A lower bound worked in full for formylketene (C₃H₂O₂) with C2–C3 at 2.1 Å, (4e, 4o)

The model geometry is planar Cs, with these bond lengths in Å: C1–O1 1.15; C1–C2 1.31; C2–C3 1.46; C3–O2 1.20; C2–H1 1.07; C3–H2 1.10. Angles: O1–C1–C2 180°, C1–C2–C3 122°, O2–C3–C2 127°, H1–C2–C3 118°, H2–C3–C2 111°. Dihedral: C1–C2–C3–O2 0°. From there C2–C3 is set to 2.1 Å, the pieces moving rigidly. H is the Coulomb Hamiltonian of 4 electrons in the 4 natural orbitals of a ¹A′ CASSCF/6-31G solution, with 16 inner orbitals (14 a′, 2 a″) kept full.

Orbitals (Cs labels; main atomic weights):
1 (a′): σ(C2–C3); C2 2p 41%, C3 2p 31%
2 (a″): π(C3–O2); O2 2p 62%, C3 2p 38%
3 (a″): π*(C3–O2); C3 2p 61%, O2 2p 37%
4 (a′): σ*(C2–C3); C3 2p 32%, C2 2p 30%, C3 2s 15%

With E_pq = Σ_σ a†_pσ a_qσ, and leaving out the constant energy of the nuclei and inner orbitals, H = Σ h_pq E_pq + ½ Σ (pq|rs)(E_pq E_rs − δ_qr E_ps). The integrals below, rounded to whole millihartrees (mEh), define this finite model, whose lower bounds say nothing about the continuum. Those not related to them by permutation symmetry are zero.
h₁₁ = −1603, h₂₂ = −1745, h₃₃ = −1410, h₄₄ = −1342, h₁₄ = −175, h₂₃ = 2
(11|11) = 498, (22|22) = 571, (33|33) = 584, (44|44) = 523, (11|22) = 306, (11|33) = 344, (11|44) = 494, (22|33) = 559, (22|44) = 347, (33|44) = 391
(12|12) = 8, (13|13) = 15, (14|14) = 157, (23|23) = 187, (24|24) = 12, (34|34) = 22
(11|14) = −14, (11|23) = 61, (12|13) = 10, (12|24) = 9, (12|34) = 11, (13|24) = 11, (13|34) = 18, (14|22) = 102, (14|23) = 24, (14|33) = 119, (14|44) = 11, (22|23) = −101, (23|33) = −51, (23|44) = 63, (24|34) = 13

Enclose its lowest singlet energy E by a trial state and a certificate short enough to check.

Energy bounds are rounded outwards (lower ones down, upper ones up), and floors on eigenvalues and the certificate's constant are rounded down. Gaps come from the printed energies.

The determinant Φ with occupations |2200⟩ has E₀ = 2h₁₁ + 2h₂₂ + (11|11) + (22|22) + 4(11|22) − 2(12|12) = −4419. These orthogonal functions have its spin:
E₃₂²Φ/2, with coupling to Φ (23|23) = 187, lies −2h₂₂ + 2h₃₃ − (22|22) + (33|33) − 4(11|22) + 4(11|33) + 2(12|12) − 2(13|13) = 821 above it
E₄₁²Φ/2, with coupling to Φ (14|14) = 157, lies −2h₁₁ + 2h₄₄ − (11|11) + (44|44) − 4(11|22) + 4(22|44) + 2(12|12) − 2(24|24) = 703 above it
E₃₁²E₄₂²Φ/4, with coupling to Φ 0
On Φ and these, H − E₀ has the lower triangle [0; 187, 821; 157, 0, 703; 0, 157, 187, 1542]. The coefficients 1, −0.22, −0.21, 0.05 give E ≤ −4419 − 81.0073/1.095 ≤ −4492.97. Full CI, which is numerically exact, gives E ≤ −4494.959, so the correlation energy E₀ − E is 75.959 mEh.

On 4 electrons, H is a sum over pairs of K = (h + h′)/3 + v, where h and h′ act on the pair's two electrons and v is their repulsion. A singlet has on average 3 singlet and 3 triplet pairs. Each costs at least K's lowest eigenvalue for its spin (the D condition). The normalized pair 11 has 2×(−1603)/3 + 498 = −570.7, and 12 has (−1603 − 1745)/3 + 306 ± 8. Here are K's blocks, as rounded lower triangles, each with a floor on its eigenvalues that was proved by exact elimination.
Singlet 11, 14, 22, 23, 33, 44: [−570.7; −102.3, −330.7; 8.0, 12.7, −592.3; 14.1, 22.0, −141.9, −305.7; 15.0, 25.5, 187.0, −71.2, −356.0; 157.0, −66.9, 12.0, 18.4, 22.0, −371.7] ≥ −717.4
Singlet 12, 13, 24, 34: [−802.0; 71.7, −645.3; 52.7, 35.0, −670.0; 35.0, 78.7, 76.7, −504.3] ≥ −838.7
Triplet 12, 13, 24, 34: [−818.0; 51.7, −675.3; −34.7, −13.0, −694.0; −13.0, −42.7, 50.7, −548.3] ≥ −841.0
Triplet 14: at least −644.7
Triplet 23: at least −679.7
So E ≥ −3×838.7 − 3×841.0 = −5039.1, a gap of 716% of the correlation energy.

Holes give the Q condition. The full shell has the Fock elements F₁₁ = −1603 + 498 + 2×306 − 8 + 2×344 − 15 + 2×494 − 157 = 1003, F₂₂ = −1745 + 571 + 2×306 − 8 + 2×559 − 187 + 2×347 − 12 = 1043, F₃₃ = −1410 + 584 + 2×344 − 15 + 2×559 − 187 + 2×391 − 22 = 1538, F₄₄ = −1342 + 523 + 2×494 − 157 + 2×347 − 12 + 2×391 − 22 = 1454, F₁₄ = 237 and F₂₃ = 75, and the energy tr(h + F) = −1062. Its 4 holes have −F for h and the same repulsion, and form 3 singlet and 3 triplet pairs.
Singlet 11, 14, 22, 23, 33, 44: [−170.7; −131.5, −168.0; 8.0, 12.7, −124.3; 14.1, 22.0, −178.2, −114.3; 15.0, 25.5, 187.0, −107.5, −441.3; 157.0, −96.2, 12.0, 18.4, 22.0, −446.3] ≥ −542.0
Singlet 12, 13, 24, 34: [−368.0; 46.0, −488.0; 32.0, 35.0, −473.3; 35.0, 58.0, 51.0, −584.3] ≥ −619.6
Triplet 12, 13, 24, 34: [−384.0; 26.0, −518.0; −14.0, −13.0, −497.3; −13.0, −22.0, 25.0, −628.3] ≥ −636.3
Triplet 14: −482.0
Triplet 23: at least −488.4
So E ≥ −1062 − 3×619.6 − 3×636.3 = −4829.7, a gap of 441%.

Subtracting squares first does better. Let γ_pq = ⟨E_pq⟩ and Γ_pq,rs = Σ_στ ⟨a†_pσ a†_qτ a_sτ a_rσ⟩ = Γ_qp,sr = Γ_rs,pq in a real state, so that ⟨H⟩ = Σ h_pq γ_pq + ½ Σ (pr|qs) Γ_pq,rs. ‖B‖² is ⟨B†B⟩ summed over any spin components, P†_pq = a†_p↑a†_q↓ + a†_q↑a†_p↓ (one term if p = q), and σ_pq = a†_p σ a_q with Pauli's matrices.
s₁ = ‖P†₂₂ − 0.62P†₂₃ + 0.2P†₃₃‖² = 1.8088 − 1.3844γ₂₂ − 0.4244γ₃₃ + 1.488γ₂₃ + 0.5Γ₂₂,₂₂ + 0.3844Γ₂₃,₂₃ + 0.3844Γ₂₃,₃₂ + 0.02Γ₃₃,₃₃ − 1.24Γ₂₂,₂₃ + 0.2Γ₂₂,₃₃ − 0.248Γ₂₃,₃₃
s₂ = ‖P†₁₁ − 0.51P†₁₄ + 0.21P†₄₄‖² = 1.5643 − 1.2601γ₁₁ − 0.3042γ₄₄ + 1.2342γ₁₄ + 0.5Γ₁₁,₁₁ + 0.2601Γ₁₄,₁₄ + 0.2601Γ₁₄,₄₁ + 0.02205Γ₄₄,₄₄ − 1.02Γ₁₁,₁₄ + 0.21Γ₁₁,₄₄ − 0.2142Γ₁₄,₄₄
s₃ = ‖E₂₃ + 0.23E₃₂ + 0.09E₁₄ + 0.09E₄₁‖² = 0.0081γ₁₁ + 0.0529γ₂₂ + γ₃₃ + 0.0081γ₄₄ + 0.0162Γ₁₄,₄₁ + 1.0529Γ₂₃,₃₂ + 0.0162Γ₁₁,₄₄ + 0.2214Γ₁₂,₄₃ + 0.2214Γ₁₃,₄₂ + 0.46Γ₂₂,₃₃
s₄ = ‖σ₁₄ − 0.21σ₄₁ − 0.07σ₃₂‖² = 0.1323γ₁₁ + 0.0147γ₂₂ + 3γ₄₄ − 2.0882Γ₁₄,₁₄ − 1.0441Γ₁₄,₄₁ − 0.0098Γ₂₃,₂₃ − 0.0049Γ₂₃,₃₂ + 1.26Γ₁₁,₄₄ + 0.28Γ₁₂,₃₄ + 0.14Γ₁₂,₄₃ − 0.0588Γ₁₃,₂₄ − 0.0294Γ₁₃,₄₂
s₅ = ‖σ₂₃ − 0.36σ₁₁ − 0.23σ₃₂‖² = 0.3888γ₁₁ + 0.1587γ₂₂ + 3γ₃₃ − 0.3888Γ₁₁,₁₁ − 2.1058Γ₂₃,₂₃ − 1.0529Γ₂₃,₃₂ + 0.5544Γ₁₂,₁₃ + 1.1088Γ₁₂,₃₁ + 1.38Γ₂₂,₃₃
s₆ = ‖P†₁₁ + 0.55P†₂₃ + 0.22P†₄₄ + 0.11P†₂₂‖² = 1.6655 − γ₁₁ − 0.3146γ₂₂ − 0.3025γ₃₃ − 0.0484γ₄₄ − 0.121γ₂₃ + 0.5Γ₁₁,₁₁ + 0.00605Γ₂₂,₂₂ + 0.3025Γ₂₃,₂₃ + 0.3025Γ₂₃,₃₂ + 0.0242Γ₄₄,₄₄ + 0.11Γ₁₁,₂₂ + 1.1Γ₁₁,₂₃ + 0.22Γ₁₁,₄₄ + 0.121Γ₂₂,₂₃ + 0.0242Γ₂₂,₄₄ + 0.242Γ₂₃,₄₄
s₇ = ‖E₂₄ + 0.95E₂₁ + 0.67E₃₄‖² = 0.9025γ₁₁ + 1.4489γ₄₄ + 1.9γ₁₄ + 0.9025Γ₁₂,₂₁ + Γ₂₄,₄₂ + 0.4489Γ₃₄,₄₃ + 1.9Γ₁₂,₂₄ + 1.273Γ₁₃,₂₄ + 1.34Γ₂₄,₄₃
s₈ = ‖P†₂₃ − 0.49P†₁₁ − 0.28P†₂₂ − 0.12P†₄₄‖² = 2.3329 − 0.2401γ₁₁ − 1.0784γ₂₂ − γ₃₃ − 0.0144γ₄₄ + 0.56γ₂₃ + 0.12005Γ₁₁,₁₁ + 0.0392Γ₂₂,₂₂ + Γ₂₃,₂₃ + Γ₂₃,₃₂ + 0.0072Γ₄₄,₄₄ + 0.1372Γ₁₁,₂₂ − 0.98Γ₁₁,₂₃ + 0.0588Γ₁₁,₄₄ − 0.56Γ₂₂,₂₃ + 0.0336Γ₂₂,₄₄ − 0.24Γ₂₃,₄₄
s₉ = ‖E₂₄ − 0.71E₃₄ − 0.56E₂₁‖² = 0.3136γ₁₁ + 1.5041γ₄₄ − 1.12γ₁₄ + 0.3136Γ₁₂,₂₁ + Γ₂₄,₄₂ + 0.5041Γ₃₄,₄₃ − 1.12Γ₁₂,₂₄ + 0.7952Γ₁₃,₂₄ − 1.42Γ₂₄,₄₃
s₁₀ = ‖P†₂₃ + 0.58P†₂₂ + 0.17P†₃₃‖² = 2.3653 − 1.3364γ₂₂ − 1.0289γ₃₃ − 1.5γ₂₃ + 0.1682Γ₂₂,₂₂ + Γ₂₃,₂₃ + Γ₂₃,₃₂ + 0.01445Γ₃₃,₃₃ + 1.16Γ₂₂,₂₃ + 0.0986Γ₂₂,₃₃ + 0.34Γ₂₃,₃₃

In ⟨H⟩ − 225.1s₁ − 194s₂ − 154s₃ − 56.3s₄ − 13s₅ − 25s₆ − 9s₇ − 3s₈ − s₉ − 1.6s₁₀, these coefficients change:
constant: −1.8088×225.1 − 1.5643×194 − 1.6655×25 − 2.3329×3 − 2.3653×1.6 ≥ −763.06
γ₁₁: −1603 + 1.2601×194 − 0.0081×154 − 0.1323×56.3 − 0.3888×13 + 25 − 0.9025×9 + 0.2401×3 − 0.3136×1 ≈ −1355.01
γ₂₂: −1745 + 1.3844×225.1 − 0.0529×154 − 0.0147×56.3 − 0.1587×13 + 0.3146×25 + 1.0784×3 + 1.3364×1.6 ≈ −1431.17
γ₃₃: −1410 + 0.4244×225.1 − 154 − 3×13 + 0.3025×25 + 3 + 1.0289×1.6 ≈ −1495.26
γ₄₄: −1342 + 0.3042×194 − 0.0081×154 − 3×56.3 + 0.0484×25 − 1.4489×9 + 0.0144×3 − 1.5041×1 ≈ −1466.42
γ₁₄: −350 − 1.2342×194 − 1.9×9 + 1.12×1 ≈ −605.41
γ₂₃: 4 − 1.488×225.1 + 0.121×25 − 0.56×3 + 1.5×1.6 ≈ −327.2
Γ₁₁,₁₁: 249 − 0.5×194 + 0.3888×13 − 0.5×25 − 0.12005×3 ≈ 144.19
Γ₁₂,₂₁: 8 − 0.9025×9 − 0.3136×1 ≈ −0.44
Γ₁₄,₁₄: 494 − 0.2601×194 + 2.0882×56.3 ≈ 561.11
Γ₁₄,₄₁: 157 − 0.2601×194 − 0.0162×154 + 1.0441×56.3 ≈ 162.83
Γ₂₂,₂₂: 285.5 − 0.5×225.1 − 0.00605×25 − 0.0392×3 − 0.1682×1.6 ≈ 172.41
Γ₂₃,₂₃: 559 − 0.3844×225.1 + 0.0098×56.3 + 2.1058×13 − 0.3025×25 − 3 − 1.6 ≈ 488.24
Γ₂₃,₃₂: 187 − 0.3844×225.1 − 1.0529×154 + 0.0049×56.3 + 1.0529×13 − 0.3025×25 − 3 − 1.6 ≈ −59.87
Γ₂₄,₄₂: 12 − 9 − 1 = 2
Γ₃₃,₃₃: 292 − 0.02×225.1 − 0.01445×1.6 ≈ 287.47
Γ₃₄,₄₃: 22 − 0.4489×9 − 0.5041×1 ≈ 17.46
Γ₄₄,₄₄: 261.5 − 0.02205×194 − 0.0242×25 − 0.0072×3 ≈ 256.6
Γ₁₁,₁₄: −28 + 1.02×194 = 169.88
Γ₁₁,₂₂: 8 − 0.11×25 − 0.1372×3 ≈ 4.84
Γ₁₁,₂₃: 20 − 1.1×25 + 0.98×3 = −4.56
Γ₁₁,₄₄: 157 − 0.21×194 − 0.0162×154 − 1.26×56.3 − 0.22×25 − 0.0588×3 ≈ 37.15
Γ₁₂,₁₃: 122 − 0.5544×13 ≈ 114.79
Γ₁₂,₂₄: 18 − 1.9×9 + 1.12×1 = 2.02
Γ₁₂,₃₁: 20 − 1.1088×13 ≈ 5.59
Γ₁₂,₃₄: 22 − 0.28×56.3 ≈ 6.24
Γ₁₂,₄₃: 48 − 0.2214×154 − 0.14×56.3 ≈ 6.02
Γ₁₃,₂₄: 22 + 0.0588×56.3 − 1.273×9 − 0.7952×1 ≈ 13.06
Γ₁₃,₄₂: 48 − 0.2214×154 + 0.0294×56.3 ≈ 15.56
Γ₁₄,₄₄: 22 + 0.2142×194 ≈ 63.55
Γ₂₂,₂₃: −202 + 1.24×225.1 − 0.121×25 + 0.56×3 − 1.16×1.6 ≈ 73.92
Γ₂₂,₃₃: 187 − 0.2×225.1 − 0.46×154 − 1.38×13 − 0.0986×1.6 ≈ 53.04
Γ₂₂,₄₄: 12 − 0.0242×25 − 0.0336×3 ≈ 11.29
Γ₂₃,₃₃: −102 + 0.248×225.1 − 0.34×1.6 ≈ −46.72
Γ₂₃,₄₄: 26 − 0.242×25 + 0.24×3 = 20.67
Γ₂₄,₄₃: 26 − 1.34×9 + 1.42×1 = 15.36
Sharing each, unrounded, among its equal moments gives new integrals, and a new K.
Singlet 11, 14, 22, 23, 33, 44: [−614.95; −22.57, −216.54; 4.84, 12.73, −609.29; −3.22, 22.00, −24.85, −547.11; 15.00, 25.46, 53.04, −110.16, −421.89; 37.15, −97.76, 11.29, 14.62, 22.00, −464.42] ≥ −624.24
Singlet 12, 13, 24, 34: [−623.16; 5.66, −591.09; 2.11, 14.31, −616.86; 6.13, 36.10, 16.15, −578.77] ≥ −624.23
Triplet 12, 13, 24, 34: [−622.29; 0.07, −621.09; −0.09, −1.25, −620.86; 0.11, −0.10, 0.79, −613.68] ≥ −622.31
Triplet 14: at least −542.20
Triplet 23: at least −427.37
So E ≥ −763.06 − 3×624.24 − 3×622.31 = −4502.71, a gap of 10%, and with the short trial state −4502.71 ≤ E ≤ −4492.97.

What each square buys, with the weights optimized afresh each time:
square | E ≥ with those up to it | E ≥ with all but it
s₁ | −4733 | −4696
s₂ | −4586.7 | −4667.2
s₃ | −4540.8 | −4537.0
s₄ | −4530.3 | −4534.9
s₅ | −4522.7 | −4513.1
s₆ | −4514.5 | −4511.9
s₇ | −4504.5 | −4512.7
s₈ | −4502.6 | −4503.8
s₉ | −4502.4 | −4502.5
s₁₀ | −4502.3 | −4502.4

A semidefinite program over all squares of aa, a†a† and a†a (DQG) certifies −4497.01 (a gap of 2.7%, in 0.04 s). Adding T1 and T2′, the sums of two squares of cubic operators whose three-electron terms cancel, gives −4494.981 (a gap of 0.029%, in 0.05 s).